Ground-state conditions that use the Hamiltonian: 8 electrons in 7 orbitals of the formamidinium ion with its C–N3 bond stretched to 1.85 Å

The formamidinium ion (CH₅N₂⁺, SMILES NC=[NH2+], with its heavy atoms numbered from the left), with its C–N3 bond stretched from 1.30 to 1.85 Å. Bond lengths in Å: N1–C 1.30; C–H6 1.09. We keep 8 electrons in 7 atom-centred combinations of RHF/cc-pVDZ orbitals, and freeze the other 16. They are 1 = sp(C→H6), 2 = s(H6), 3 = p(N1), 4 = p(C), 5 = sp(C→N3), 6 = sp(N3→C), 7 = p(N3).

H = Σ h_pq E_pq + ½ Σ (pq|rs)(E_pq E_rs − δ_qr E_ps), where E_pq = a_p†a_q + b_p†b_q, and a and b annihilate up and down electrons. Our bounds are for this finite model, defined by these rounded integrals, with h_pq = h_qp, (pq|rs) = (qp|rs) = (rs|pq) and all others zero. Repulsion integrals under 3 were replaced by their mean field. All energies are in millihartree.
h11 = −3553, h22 = −2658, h33 = −2754, h44 = −3312, h55 = −3533, h66 = −3352, h77 = −3005, h12 = −421, h15 = −111, h16 = −20, h25 = −38, h26 = −25, h34 = −104, h37 = −3, h47 = −16, h56 = −182
(11|11) = 845, (11|22) = 516, (11|33) = 327, (11|44) = 626, (11|55) = 600, (11|66) = 301, (11|77) = 254, (22|22) = 810, (22|33) = 241, (22|44) = 380, (22|55) = 353, (22|66) = 220, (22|77) = 197, (33|33) = 711, (33|44) = 350, (33|55) = 326, (33|66) = 206, (33|77) = 183, (44|44) = 627, (44|55) = 582, (44|66) = 308, (44|77) = 263, (55|55) = 734, (55|66) = 410, (55|77) = 329, (66|66) = 801, (66|77) = 635, (77|77) = 658
(12|12) = 16, (14|14) = 77, (15|15) = 51, (24|24) = 4, (25|25) = 10, (34|34) = 6, (45|45) = 56, (56|56) = 11, (67|67) = 48
(11|12) = 11, (11|16) = 9, (11|26) = −3, (11|34) = −14, (11|47) = −15, (11|56) = −18, (22|12) = 27, (22|15) = −4, (22|16) = 7, (22|25) = −41, (22|26) = −5, (22|34) = −6, (22|47) = −6, (22|56) = −7, (33|12) = −5, (33|15) = −28, (33|16) = 6, (33|25) = 11, (33|26) = −3, (33|34) = −9, (33|37) = 4, (33|47) = −7, (33|56) = −8, (44|12) = −8, (44|15) = 3, (44|16) = 6, (44|25) = 15, (44|34) = −6, (44|47) = −12, (44|56) = −10, (55|12) = −17, (55|15) = 22, (55|25) = 31, (55|34) = −12, (55|47) = −4, (66|12) = −4, (66|15) = 22, (66|16) = −12, (66|25) = 16, (66|34) = −6, (66|37) = 5, (66|56) = −12, (77|15) = 16, (77|16) = −10, (77|25) = 12, (77|34) = −4, (77|37) = 5, (77|47) = −5, (77|56) = −14
(12|25) = −6, (13|14) = −7, (13|45) = −5, (14|17) = −4, (14|24) = 3, (14|35) = −6, (14|45) = 30, (14|57) = 3, (14|67) = 4, (15|16) = −6, (15|25) = −3, (15|34) = −6, (15|47) = 3, (15|56) = 4, (24|45) = 3, (35|45) = −5, (45|57) = 5, (45|67) = 10, (47|56) = 3

We want to raise a lower bound on the energy E of the lowest singlet by using that it is an eigenstate, and not just any state. The variational 2-RDM (two-electron reduced density matrix) lower bound, or bootstrap, is a semidefinite program. Its unknowns are the one- and two-body moments (expectation values), and it minimizes ⟨H⟩ under conditions that the true state meets. The moments that it finds, the minimizer, need not be those of any state. They can be taken real, and averaged over spin rotations and the changes of orbitals' signs that leave H unchanged. They obey the sum rules ⟨N⟩ = 8, ⟨E_pq N⟩ = 8⟨E_pq⟩ and ⟨S²⟩ = 0, with ⟨b_p†a_q S₊⟩ = 0 since S₊ = Σ a_p†b_p annihilates a singlet. The usual conditions are ⟨O†O⟩ ≥ 0 for every O that removes two electrons (the P condition), adds two (Q) or moves one (G), and each splits into a singlet and a triplet block by the spin of O. We first tried the removal, attachment and spin-flip conditions below on top of P, Q and G, with thresholds just under the exact ones, but together they closed under 1% of the gap. So, to give them more to do, we start with Q alone. At each step we try further conditions, going on to larger ones, up to a limit, if none gains much. We shortlist them by their results, and from that list keep the cheapest that gains at least half as much as the best.

For orbital 1, say, α1 = a1†a1, β1 = b1†b1, α1′ = 1 − α1, n1 = E11, m1 = 2 − n1, q1 = n1 − 1, S1 is its spin, and z1 and s1 project on zero and single occupation. A configuration lists the number of electrons in each orbital. The upper bound comes from a trial state, here the lowest singlet eigenvector, at −16555.778. Its main configurations, with their weights rounded down, are 1111112 16.5%, 1120112 12.8%, 2011112 8.6%, 2020112 8.1%, 1111202 4.4%, 1120202 4.3%. Numbers are computed in floating point unless they are called proved. Proved bounds are rounded outwards. Unproved energies and gains can be off by 1 in their last digit, as we round them so that they add up. Working uses the printed numbers, an expectation value given without working uses the unrounded moments, and a 0 may be a small number rounded.

If O takes the state into sectors whose energies are all at least E + Δ, then ⟨O†[H, O]⟩ ≥ Δ⟨O†O⟩. With O a combination of single annihilators (removal) or creators (attachment), this is a matrix condition on the two-body moments, as in the extended Koopmans theorem. For spin flips, O is a combination of the a_p†b_q, and we add the same inequality for O†, which cancels the three-body terms.

We need proved thresholds Δ. The trial state proves E ≤ −16555.778, and P, Q and G prove these bounds on the neighbouring sectors, all rounded outwards.
Removing an electron gives a doublet, at least −16024.799. So removal energies are at least −16024.799 − (−16555.778) ≥ 530.
Adding an electron gives a doublet, at least −16647.147. So attachment energies are at least −16647.147 − (−16555.778) ≥ −92.
Flipping a spin gives a triplet, at least −16452.756. So spin-flip energies are at least −16452.756 − (−16555.778) ≥ 103.

Step 1. Q alone gives −18268.432, which leaves a gap of 1712.654. We show a few of the moments, rounded, in units of 10⁻³. We mostly pick ones that differ a lot from the trial state's, or that a test below depends on.
moment | meaning | trial state | minimizer
q4 | excess electrons in p(C) | −281 | 998
s2 | s(H6) singly occupied | 562 | 1752
s6 | sp(N3→C) singly occupied | 638 | 2230
q3q4 | excess electrons in p(N1) times excess electrons in p(C) | −385 | 998
S1·S6 | spin correlation of sp(C→H6) and sp(N3→C) | −7 | −803
S2·S6 | spin correlation of s(H6) and sp(N3→C) | 4 | −861
E21 | an electron from sp(C→H6) to s(H6) | 960 | 1423
Against the trial state, the minimizer changes the terms of H that move no electrons by −1484.24. Among the others, it saves most on moving an electron from sp(C→H6) to s(H6) (−348.72), then an electron from sp(C→N3) to sp(N3→C) (−147.83).

The largest Δ at which each condition holds in the trial state is 608 for removal, −75 for attachment and 172 for spin flips, and in the minimizer 217, 302 and −15. That leaves out the eigenvectors of the right-hand side's matrix with eigenvalues under 0.0001.

At each step we search separately for broken removal, attachment and spin-flip inequalities, and reserve up to two numbered tests for them in this step, and up to one in each later step, even if other kinds of test promise more. To find the other numbered tests, we scan thousands of simple inequalities at the minimizer, and pick a few that it breaks, favouring short ones with a large estimated gain.

(1) This tests the energy of removing an electron from p(N1), with O = b3. We write out the commutator's largest terms, with the moments as plain numbers, and add the others last.
⟨O†[H, O]⟩ = ⟨−173.5 q3q4 − 173.5 q4 − 103 q3q6 − 103 q6 + 115 + 115 q3 − 120.5 q2 + …⟩ = −173.5(0.9985) − 173.5(0.9983) − 103(−1.2298) − 103(−1.2297) + 115 + 115(0.9998) − 120.5(−0.7532) + 132.8 ≈ 360.42
⟨O†O⟩ = ⟨½ + ½ q3⟩ = 0.9999
With Δ = 530, ⟨O†[H, O]⟩ − Δ⟨O†O⟩ = 360.42 − 530(0.9999) ≈ −169.53, which is impossible. The trial state gives 181.62. Mixing in 169.53/351.15 ≈ 48% of the trial state would repair it, so alone it can close at most that much of the gap.

(2) This tests the energy of flipping a spin in sp(C→H6) and s(H6), with O = a1†b1 + a2†b2.
⟨[O†, [H, O]]⟩ = ⟨136 S1·S5 + 16 E15E61 + (80/3) S2·S5 − 8 E41E24 + 8 E65 − 22 E51q6 + 8 E51E25 + …⟩ = 136(−0.1185) + 16(−0.8229) + (80/3)(−0.4476) − 8(−1.4223) + 8(1.2471) − 22(−0.4231) + 8(−1.1066) + (−3.71) ≈ −23.12
⟨O†O + OO†⟩ = ⟨s1 + s2 + (8/3) S1·S2⟩ = 2.9745
With Δ = 103, ⟨[O†, [H, O]]⟩ − Δ⟨O†O + OO†⟩ = −23.12 − 103(2.9745) ≈ −329.49, which is impossible. The trial state gives 7.64.

(3) An orbital that is empty or doubly occupied acts as a spin ½ (Anderson's pseudospin), which adding a pair flips. W = ¼[(n5 − 1)(n6 − 1) − (E56² + E65²)] is a product of the pseudospins of sp(C→N3) and sp(N3→C). It is ¼ or −¾ if neither is singly occupied, and otherwise 0. So W ≥ −¾(1 − s6).
⟨¾(1 − s6) + W⟩ = ⟨¾ − ¾ s6 + ¼ q5q6 − ½ E65²⟩ = 750 − ¾(2230) + ¼(−1961) − ½(0) ≈ −1413, which is impossible. The trial state gives 18.9.

Erdahl's T2 condition is ⟨O†O + OO†⟩ ≥ 0 for any sum O of products of a creator followed by two annihilators. The three-body terms cancel. Braces limit O to some orbitals. Three sets in braces give the orbitals for each of O's three factors. Doublet or quartet limits O to that spin. We can ask that a few orbitals have a positive reduced density matrix, with only the electron numbers and spins that the other orbitals can complete. Its higher moments are new unknowns, shared with any other condition on those orbitals.
A condition's cost is its number of Lagrange multipliers: one for an equation or inequality, and r(r + 1)/2 for each spin block with r rows, which makes 3724 for P, Q and G. Its least eigenvalue is that of its matrix at the current minimizer, in the moments' units, with a row for each distinct product of operators. Its gain is the rise in the bound when we add it and solve again. A density matrix has a row for each allowed state. Higher moments are chosen to make the least eigenvalue as large as possible, even where kept conditions share them.
To search for good orbitals for a type of condition, we estimate the gains of many choices, solve with up to three of the most promising, and list the best. Other candidates may just take the orbitals of a numbered test. In all we solve with 16 conditions, and list 12.
condition | cost | least eigenvalue | gain
(2) alone | 1 | – | 375.858
(1) alone | 1 | – | 238.678
density matrix of {5,6} | 15 | −487 | 283.821
removal energies ≥ 530 | 28 | – | 440.979
attachment energies ≥ −92 | 28 | – | 0.000
T2 on {5,6}†{1,2}{1,2} | 39 | −5858 | 425.390
quartet T2 on {1,2,6} | 45 | −2225 | 425.399
triplet P | 231 | −500 | 990.965
singlet P | 406 | −1950 | 1304.849
singlet G | 1225 | −5898 | 1690.098
triplet G | 1225 | −2949 | 1438.664
spin-flip energies ≥ 103 | 1225 | – | 497.765
We keep triplet P, and the gap falls to 721.689.

Step 2.
moment | meaning | trial state | minimizer
q1q2 | excess electrons in sp(C→H6) times excess electrons in s(H6) | −435 | −973
q5q6 | excess electrons in sp(C→N3) times excess electrons in sp(N3→C) | −358 | −967
S1·S6 | spin correlation of sp(C→H6) and sp(N3→C) | −7 | −657
S2·S5 | spin correlation of s(H6) and sp(C→N3) | −8 | −708
E14E54 | electrons from p(C) to sp(C→H6) and from p(C) to sp(C→N3) | −9 | −423

(4) An odd number of electrons in sp(C→N3) and p(N3) leaves a net spin. With Y = q5 + 2 q6 − m7 and T = S5 − S7, Y + 2Tz is odd, so its square is at least 1, and averaging over rotations gives 3Y² + 4T² ≥ 3.
⟨Y²⟩ = ⟨5 + m7 − s5 − 4 s6 + 2 z7 + 4 q5q6 − 2 q5m7 − 4 q6m7⟩ = 5000 + 470 − 744 − 4(1199) + 2(1) + 4(−967) − 2(−107) − 4(358) = −5154
⟨T²⟩ = ⟨¾ s5 + ¾ s7 − 2 S5·S7⟩ = ¾(744) + ¾(468) − 2(132) = 645
⟨3Y² + 4T² − 3⟩ = 3(−5154) + 4(645) − 3000 = −15882, which is impossible. The trial state gives 761.

T1 is like T2, but for products of three annihilators.
(5) This tests the amplitude for moving an electron from sp(C→H6) to s(H6) with the T1 operators u = a1b1a2 and v = a1a2b2, writing (u,v) for ⟨u†v + vu†⟩.
(u,u) = ⟨α1β1α2 + α1′β1′α2′⟩ = ⟨½ − ½ s1 + ½ q1q2⟩ = 500 − ½(732) + ½(−973) = −352.5, which is already impossible
(v,v) = ⟨α1α2β2 + α1′α2′β2′⟩ = ⟨½ − ½ s2 + ½ q1q2⟩ = 500 − ½(1281) + ½(−973) = −627, which is already impossible
(u,v) = ⟨b2†b1 − b2†b1α1 − b2†b1α2⟩ = ⟨−½ E21n2 + ½ E21m1⟩ = −½(883) + ½(−3) = −443
For O = u + v, (O,O) = −352.5 + (−627) + 2(−443) = −1865.5, which is impossible. The trial state gives 3.2.

The stability condition is ⟨[O†, [H, O]]⟩ ≥ 0 for every combination O of the E_pq, which keeps N and S and so can't lower the energy.
We solve with 15 conditions, and list 12.
condition | cost | least eigenvalue | gain
(5) alone | 1 | – | 166.354
density matrix of {1,2} | 15 | −238 | 200.870
removal energies ≥ 530 | 28 | – | 0.000
attachment energies ≥ −92 | 28 | – | 0.000
density matrix of {5,6,7} | 105 | −57 | 285.451
T2 on {1,2}†{1,2}{4,5} | 172 | −980 | 257.124
quartet T2 on {2,4,5,6} | 300 | −855 | 185.430
singlet P | 406 | −954 | 458.837
singlet G | 1225 | −2206 | 701.371
triplet G | 1225 | −1368 | 464.201
spin-flip energies ≥ 103 | 1225 | – | 333.812
stability condition | 1225 | – | 0.000
The last addition has cut the gain of removal energies ≥ 530 from 440.979 to 0.000. We keep singlet P, and the gap falls to 262.852.

Step 3.
moment | meaning | trial state | minimizer
m7 | holes in p(N3) | 173 | 769
s3 | p(N1) singly occupied | 496 | 339
s6 | sp(N3→C) singly occupied | 638 | 822
q6m7 | excess electrons in sp(N3→C) times holes in p(N3) | 61 | 706
S4·S7 | spin correlation of p(C) and p(N3) | −84 | −403

(6) This tests the energy of adding an electron to p(N1) and p(C), with O = 3 a3† + a4†.
⟨O†[H, O]⟩ = ⟨−4983.5 + 4621.75 q3 + 3186 s3 − 943 m7 + 1450.5 E43 + 817.5 q3m7 − 1447.5 E43n4 + …⟩ = −4983.5 + 4621.75(0.6577) + 3186(0.3391) − 943(0.7685) + 1450.5(0.4967) + 817.5(0.6509) − 1447.5(0.3221) + 739.21 ≈ −62.55
⟨O†O⟩ = ⟨5 − (9/2) q3 − ½ q4 − 3 E43⟩ = 0.5238
With Δ = −92, ⟨O†[H, O]⟩ − Δ⟨O†O⟩ = −62.55 + 92(0.5238) ≈ −14.36, which is impossible. The trial state gives 63.96. So alone it can close at most 14.36/78.32 ≈ 18% of the gap.

(7) X = m7 − q6, or 3 less the electrons in sp(N3→C) and p(N3), takes integer values, so X² ≥ X.
⟨X⟩ = ⟨m7 − q6⟩ = 769 − 106 = 663
⟨X²⟩ = ⟨1 + m7 − s6 + 2 z7 − 2 q6m7⟩ = 1000 + 769 − 822 + 2(1) − 2(706) = −463
⟨½X(X − 1)⟩ = ½(−463) − ½(663) = −563, which is impossible. The trial state gives 136. So alone it can close at most 563/699 ≈ 81% of the gap.

We solve with 12 conditions, and list 10.
condition | cost | least eigenvalue | gain
(6) alone | 1 | – | 0.163
(7) alone | 1 | – | 85.213
(7) for every choice of orbitals | 21 | – | 92.379
attachment energies ≥ −92 | 28 | – | 0.331
removal energies ≥ 530 | 28 | – | 0.000
quartet T2 on {4,6,7} | 45 | −254 | 49.091
T2 on {1,4,5,6,7}†{6}{7} | 70 | −252 | 74.864
triplet G | 1225 | −77 | 17.736
spin-flip energies ≥ 103 | 1225 | – | 51.612
singlet G | 1225 | −939 | 247.174
We keep singlet G, and the gap falls to 15.678.

Step 4.
moment | meaning | trial state | minimizer
s6 | sp(N3→C) singly occupied | 638 | 650
S2·S6 | spin correlation of s(H6) and sp(N3→C) | 4 | 33
S4·S5 | spin correlation of p(C) and sp(C→N3) | 20 | 49
S5·S6 | spin correlation of sp(C→N3) and sp(N3→C) | −473 | −497
E41² | a pair from sp(C→H6) to p(C) | −18 | −31
Against the trial state, the minimizer changes the terms of H that move no electrons by −24.91. Among the others, it saves most on moving a pair from sp(C→H6) to p(C) (−1.01), then an electron from s(H6) to sp(C→N3) (−0.59), then an electron from sp(C→H6) to sp(C→N3) (−0.46).

(8) The spin of sp(C→N3) can couple to sp(N3→C) only while that holds one electron, and S5·S6 is −¾ in a singlet and ¼ in a triplet. So S5·S6 ≥ −¾ s6.
⟨¾ s6 + S5·S6⟩ = ¾(650) + (−497) = −9.5, which is impossible. The trial state gives 5. So alone it can close at most 9.5/14.5 ≈ 66% of the gap.

(9) An odd number of electrons in sp(C→N3), sp(N3→C) and p(N3) leaves a net spin. With Y = q5 + q6 − m7 + 1 and T = S5 + S6 + S7, Y + 2Tz is odd, so 3Y² + 4T² ≥ 3.
⟨Y²⟩ = ⟨3 + 2 q5 + 2 q6 − m7 − s5 − s6 + 2 z7 + 2 q5q6 − 2 q5m7 − 2 q6m7⟩ = 3000 + 2(−30) + 2(28) − 190 − 656 − 650 + 2(3) + 2(−332) − 2(−49) − 2(71) = 798
⟨T²⟩ = ⟨¾ s5 + ¾ s6 + ¾ s7 + 2 S5·S6 + 2 S5·S7 + 2 S6·S7⟩ = ¾(656) + ¾(650) + ¾(185) + 2(−497) + 2(−14) + 2(14) ≈ 124
⟨3Y² + 4T² − 3⟩ = 3(798) + 4(124) − 3000 = −110, which is impossible. The trial state gives 21.5. So alone it can close at most 110/131.5 ≈ 84% of the gap.

We solve with 14 conditions, and list 10.
condition | cost | least eigenvalue | gain
(9) alone | 1 | – | 0.775
(8) alone | 1 | – | 0.515
(7) for every choice of orbitals | 21 | – | 0.000
removal energies ≥ 530 | 28 | – | 0.000
attachment energies ≥ −92 | 28 | – | 0.000
(8) for every choice of orbitals | 42 | – | 0.805
quartet T2 on {1,2,4,5} | 300 | −7.7 | 3.313
T2 on {4,6}†{5,6}{2,4,5} | 308 | −9.3 | 1.856
spin-flip energies ≥ 103 | 1225 | – | 0.251
triplet G | 1225 | −36 | 6.227
We keep quartet T2 on {1,2,4,5}, and the gap falls to 12.365.

Step 5.
moment | meaning | trial state | minimizer
S3·S6 | spin correlation of p(N1) and sp(N3→C) | 13 | 33
S4·S5 | spin correlation of p(C) and sp(C→N3) | 20 | 46
S4·S6 | spin correlation of p(C) and sp(N3→C) | −22 | −41
S5·S6 | spin correlation of sp(C→N3) and sp(N3→C) | −473 | −493
E51 | an electron from sp(C→H6) to sp(C→N3) | 53 | 54

(10) This tests the spins and occupations of p(C), sp(C→N3) and sp(N3→C) with the T2 operators u = b6†a5a6 and v = b4†a4a5.
(u,u) = ⟨α5α6β6′ + α5′α6′β6⟩ = ⟨½ s6 + ⅔ S5·S6⟩ = ½(650) + ⅔(−493) ≈ −3.7, which is already impossible
(v,v) = ⟨α4β4′α5 + α4′β4α5′⟩ = ⟨½ s4 + ⅔ S4·S5⟩ = ½(570) + ⅔(46) ≈ 316
(u,v) = ⟨a4†b6†b4a6⟩ = ⟨−⅔ S4·S6⟩ = −⅔(−41) ≈ 27.3
For O = 9u − v, (O,O) = 81(−3.7) + 316 − 18(27.3) ≈ −475, which is impossible. The trial state gives 293. So alone it can close at most 475/768 ≈ 62% of the gap.

(11) An odd number of electrons in sp(C→N3) and sp(N3→C) leaves a net spin. With Y = q5 + q6 − 2 m7 + 1 and T = S5 + S6, Y + 2Tz is odd, so 3Y² + 4T² ≥ 3.
⟨Y²⟩ = ⟨3 + 2 q5 + 2 q6 − s5 − s6 + 8 z7 + 2 q5q6 − 4 q5m7 − 4 q6m7⟩ = 3000 + 2(−32) + 2(32) − 655 − 650 + 8(2) + 2(−334) − 4(−54) − 4(72) = 971
⟨T²⟩ = ⟨¾ s5 + ¾ s6 + 2 S5·S6⟩ = ¾(655) + ¾(650) + 2(−493) = −7.25
⟨3Y² + 4T² − 3⟩ = 3(971) + 4(−7.25) − 3000 = −116, which is impossible. The trial state gives 68. So alone it can close at most 116/184 ≈ 63% of the gap.

We solve with 34 conditions, and list 12. From a long list like this one we also drop some at random, but never the best of all.
condition | cost | least eigenvalue | gain
(11) alone | 1 | – | 0.181
(10) alone | 1 | – | 0.483
attachment energies ≥ −92 | 28 | – | 0.000
removal energies ≥ 530 | 28 | – | 0.000
T2 on {3,4}†{1,5}{2,6} | 172 | −8.0 | 1.133
T2 on {1,3,4,6,7}†{6}{2,4,5} | 585 | −12 | 1.739
T1 on {1,2,4,5,6} | 875 | −12 | 2.589
spin-flip energies ≥ 103 | 1225 | – | 0.001
triplet G | 1225 | −29 | 3.694
quartet T2 on {1,3,4,5}†{1,3,4,5,6}{2,3,4,5,6} | 1830 | −16 | 3.750
T1 on {1,4,5}{2,3,4,5,6}{2,3,4,5,6} | 1843 | −14 | 4.511
T2 on {1,2,5,6}†{1,2,5}{1,5,6} | 1896 | −21 | 2.033
We keep T1 on {1,2,4,5,6}, and the gap falls to 9.776.

How much does the threshold matter? The least spin-flip energy, from the sectors' lowest eigenvalues, is 168.3. We impose the spin-flip condition with several thresholds, valid or not.
Δ | bound at the start | with our other additions
53 | −17862.190 | −16565.554
103 | −17770.667 | −16565.554
176 | −17619.279 | −16564.924
201 | −17522.187 | −16560.092
271 | −17180.305 | over 100 above the trial state
From Δ = 271 on, a result lies above the trial state's −16555.778. So a threshold that is only guessed can give a false bound.

T2′ extends T2 by letting each of its two squares add its own single annihilators, on any of the same orbitals, to O.
Our five additions cost 3037. Leaving out each addition in turn would lose 0.000, 3.691, 132.757, 1.301 and 2.589. So triplet P could now be dropped. For comparison, P, Q and G leave 9.451 alone, or 0.500 with all of T2′.

For the conditions that we kept, the Lagrange multipliers write H as a constant plus terms with nonnegative expectation values (a sum-of-squares certificate, too long to print). Rounding them and the trial state, checking in exact arithmetic and rounding the result outwards proves −16565.555 ≤ E ≤ −16555.778.
Evaluating the certificate in the trial state shows where the remaining gap is, rounded so as to add up: 2.933 in Q, 0.859 in singlet P, 3.708 in singlet G, 0.798 in quartet T2 on {1,2,4,5} and 1.478 in T1 on {1,2,4,5,6}. The other condition has under 0.001.